Intermediate Hamiltonians for a spiked oscillator

In the continuum in three dimensions, H = −∇² + V(r) (ħ = 1, mass ½), with V(r) = r² + 1/√r. Bound the lowest level E with ℓ = 0 and with ℓ = 1, by splitting off a solvable harmonic Hamiltonian H₀ and projecting the rest on N functions. Errors, in brackets, are relative to the kinetic energy.

Bounds are rounded outwards (lower ones down, upper ones up). Errors come from the printed numbers.

Write H = H₀ + W with W > 0. By Cauchy–Schwarz, W ≥ Σ|i⟩(B⁻¹)ᵢⱼ⟨j| for any N functions, where Bᵢⱼ = ⟨i|1/W|j⟩. Bazley takes H₀'s lowest eigenstates, so the levels are bounded below by those of an N×N matrix, but capped at the first level of H₀ that is left out. Ritz's upper bound uses ⟨i|W|j⟩ in place of B⁻¹. Integrals and eigenvalues are enclosed in interval arithmetic, and errors are measured from the middle of a validated node count's interval. The tables give that matrix's lowest eigenvalue, the cap, and the resulting bounds.

For ℓ = 0, 4.009204 < E < 4.009205, with a kinetic energy near 1.38, and the next level is between 7.89069 and 7.89070, with a kinetic energy near 3.39. The base potential r² leaves W = 1/√r. H₀'s levels begin 3, 7 and 11, and its first two reduced radial functions are r e^(−r²/2) and (1 − 2r²/3)r e^(−r²/2). In the first, ⟨1/W⟩ ≈ 1.037051, whose inverse 0.964273 replaces ⟨W⟩ ≈ 1.02277. For N = 2, with normalized functions, B ≈ [[1.037051, −0.2116872], [−0.2116872, 1.253103]] and B⁻¹ ≈ [[0.998711, 0.168713], [0.168713, 0.826520]].
N | matrix's lowest | cap | lower | Ritz | lower, next level
1 | 3.9643 | 7 | 3.964 (3.3%) | 4.023 (1.0%) | 7.00 (26%)
2 | 3.9913 | 11 | 3.991 (1.3%) | 4.0116 (0.17%) | 7.833 (1.7%)
3 | 3.9986 | 15 | 3.998 (0.81%) | 4.01013 (0.067%) | 7.865 (0.76%)
4 | 4.00185 | 19 | 4.0018 (0.54%) | 4.00970 (0.036%) | 7.875 (0.46%)
6 | 4.00480 | 27 | 4.0048 (0.32%) | 4.00942 (0.016%) | 7.8822 (0.25%)

Lowering the base to r² − 6 makes W more nearly constant, but lowers the caps. In its lowest state, ⟨1/W⟩ ≈ 0.1426126, whose inverse 7.01200 replaces ⟨W⟩ ≈ 7.02277. For N = 2, with normalized functions, B ≈ [[0.1426126, −0.004165950], [−0.004165950, 0.1454187]] and B⁻¹ ≈ [[7.01788, 0.201048], [0.201048, 6.88245]].
N | matrix's lowest | cap | lower | Ritz | lower, next level
1 | 4.01200 | 1 | 1.00 (218%) | 4.023 (1.0%) | 1.00 (203%)
2 | 4.00745 | 5 | 4.0074 (0.13%) | 4.0116 (0.17%) | 5.00 (85%)
3 | 4.00763 | 9 | 4.0076 (0.12%) | 4.01013 (0.067%) | 7.8880 (0.079%)
4 | 4.00791 | 13 | 4.0079 (0.095%) | 4.00970 (0.036%) | 7.8883 (0.071%)
6 | 4.008288 | 21 | 4.00828 (0.067%) | 4.00942 (0.016%) | 7.8890 (0.050%)
The cap sets the lower bound on E at N = 1.
The lowered base gives the better lower bound on E at N = 2, 3, 4 and 6.

For ℓ = 1, 5.8470861 < E < 5.8470862, with a kinetic energy near 2.40, and the next level is between 9.785703 and 9.785704, with a kinetic energy near 4.40. With the base r², H₀'s levels begin 5, 9 and 13, and its first two reduced radial functions are r²e^(−r²/2) and (1 − 2r²/5)r²e^(−r²/2). In the first, ⟨1/W⟩ ≈ 1.209893, whose inverse 0.826519 replaces ⟨W⟩ ≈ 0.852305. For N = 2, with normalized functions, B ≈ [[1.209893, −0.1913009], [−0.1913009, 1.361129]] and B⁻¹ ≈ [[0.845304, 0.118804], [0.118804, 0.751382]].
N | matrix's lowest | cap | lower | Ritz | lower, next level
1 | 5.8265 | 9 | 5.826 (0.88%) | 5.8524 (0.22%) | 9.00 (18%)
2 | 5.84169 | 13 | 5.8416 (0.23%) | 5.84770 (0.026%) | 9.754 (0.72%)
3 | 5.84471 | 17 | 5.8447 (0.099%) | 5.84727 (0.0077%) | 9.7760 (0.22%)
4 | 5.84578 | 21 | 5.8457 (0.058%) | 5.847162 (0.0032%) | 9.7810 (0.11%)
6 | 5.8465299 | 29 | 5.84652 (0.024%) | 5.847109 (0.00095%) | 9.7839 (0.041%)

Lowering the base to r² − 6 makes W more nearly constant, but lowers the caps. In its lowest state, ⟨1/W⟩ ≈ 0.1460141, whose inverse 6.84865 replaces ⟨W⟩ ≈ 6.852305. For N = 2, with normalized functions, B ≈ [[0.14601409, −0.0028503620], [−0.0028503620, 0.14748023]] and B⁻¹ ≈ [[6.851239, 0.1324144], [0.1324144, 6.783129]].
N | matrix's lowest | cap | lower | Ritz | lower, next level
1 | 5.84865 | 3 | 3.00 (119%) | 5.8524 (0.22%) | 3.00 (154%)
2 | 5.846785 | 7 | 5.84678 (0.013%) | 5.84770 (0.026%) | 7.00 (63%)
3 | 5.846855 | 11 | 5.84685 (0.0098%) | 5.84727 (0.0077%) | 9.78511 (0.013%)
4 | 5.846929 | 15 | 5.84692 (0.0069%) | 5.847162 (0.0032%) | 9.78523 (0.011%)
6 | 5.8470050 | 23 | 5.847005 (0.0034%) | 5.847109 (0.00095%) | 9.78546 (0.0055%)
The cap sets the lower bound on E at N = 1.
The lowered base gives the better lower bound on E at N = 2, 3, 4 and 6.